A one-dimensional complex A₂B with contact forces

The real line holds two bosons A of mass 2 and charge −1 and one particle B of mass 1 and charge 3. H = Σpᵢ²/2mᵢ + Σgᵢⱼδ(xᵢ − xⱼ) over three pairs (ħ = 1), with the charges' products g(AA) = 1 and g(AB) = −3. Is A₂B stable, and where is the bottom E of its spectrum?

Decimal bounds, including those on the margin of stability, are rounded outwards (lower ones down, upper ones up). Percentages come from the printed bounds.

A pair of reduced mass μ has the cusp exp(−κ|x|), with κ = −μg: κ(AA) = −1 × 1 = −1 and κ(AB) = 3 × 2/3 = 2. So AB is bound at −½ × 2 × 3 = −3.

Hall–Post: the internal kinetic energy is the sum of the pairs' relative ones with weights (mᵢ + mⱼ)/5, and each weight divides that pair's energy. Dropping the AA repulsion leaves E ≥ −2 × 3/(3/5) = −10.

Barta: E is at least the least Hψ/ψ of any positive ψ. The product ψ of the three cusps cancels every δ, and decays in each gap at the rate a = Σκ of the pairs spanning it. With vᵢ = −∂ᵢ ln ψ/mᵢ, the two orderings up to reflection have
ordering | a | v | Hψ/ψ = −Σ½mv² | probability
AAB | 1, 4 | −1/2, −3/2, 4 | −1/4 − 9/4 − 8 = −21/2 | 1/3
ABA | 1, 1 | −1/2, 0, 1/2 | −1/4 − 1/4 = −1/2 | 2/3
The least value, in AAB, proves E ≥ −21/2 = −10.5000. The probabilities go as 1/Πa, halved for ABA with no separate mirror image, and averaging gives E ≤ −23/6 ≤ −3.8333.

The v need not be a gradient. Squaring ∂ᵢ + mᵢvᵢ proves E ≥ −max Σ½mv² whenever the separation speeds of two neighbours, before and after their exchange, add up to at least −2g: −2 for AA and 6 for AB. The optimum rounds to this, with v reversed and negated in mirror images.
ordering | v | Σ½mv²
AAB | −0.25, −1.25, 3 | 6.125
ABA | −1.75, 0, 1.75 | 6.125
In AAB, for instance, AA has 2 × (−1) = −2 and AB has 4.25 + 1.75 = 6 with ABA. Hence E ≥ −6.125.

For an upper bound, let the rate in a gap depend freely on the two groups that it separates: a = 2 for A–AB and 3.5 for B–A₂.
ordering | probability | v | Σ½mv² | contacts Σga
AAB | 0.5333 | −1, −0.75, 3.5 | 7.688 | 2 − 10.5 = −8.5
ABA | 0.4667 | −1, 0, 1 | 2.000 | −6 − 6 = −12
The unrounded entries give E ≤ −5.1000, and sums of 3, 8 and 24 such functions, with identical particles told apart and then symmetrized, give −5.3040, −5.3523 and −5.3622 (0.66 s).

Against E ≤ −5.3622, relative gaps are 86% for Hall–Post, 96% for Barta and 14% for the unrounded v, whose bound is −6.125 (5 ms). Dropping the AA repulsion lowers that to −6.876. Uncertified, the optimum's multipliers (and the trial state) give probability 0.700 (0.584) to AAB and 0.300 (0.416) to ABA, while ⟨δ⟩ is 0.35 (0.94) for AA and 2.10 (1.94) for AB.

Thresholds are −3 for A + AB and 0 for B + A₂. So A₂B is stable, by at least 2.3622 and at most 3.1250, against A + AB.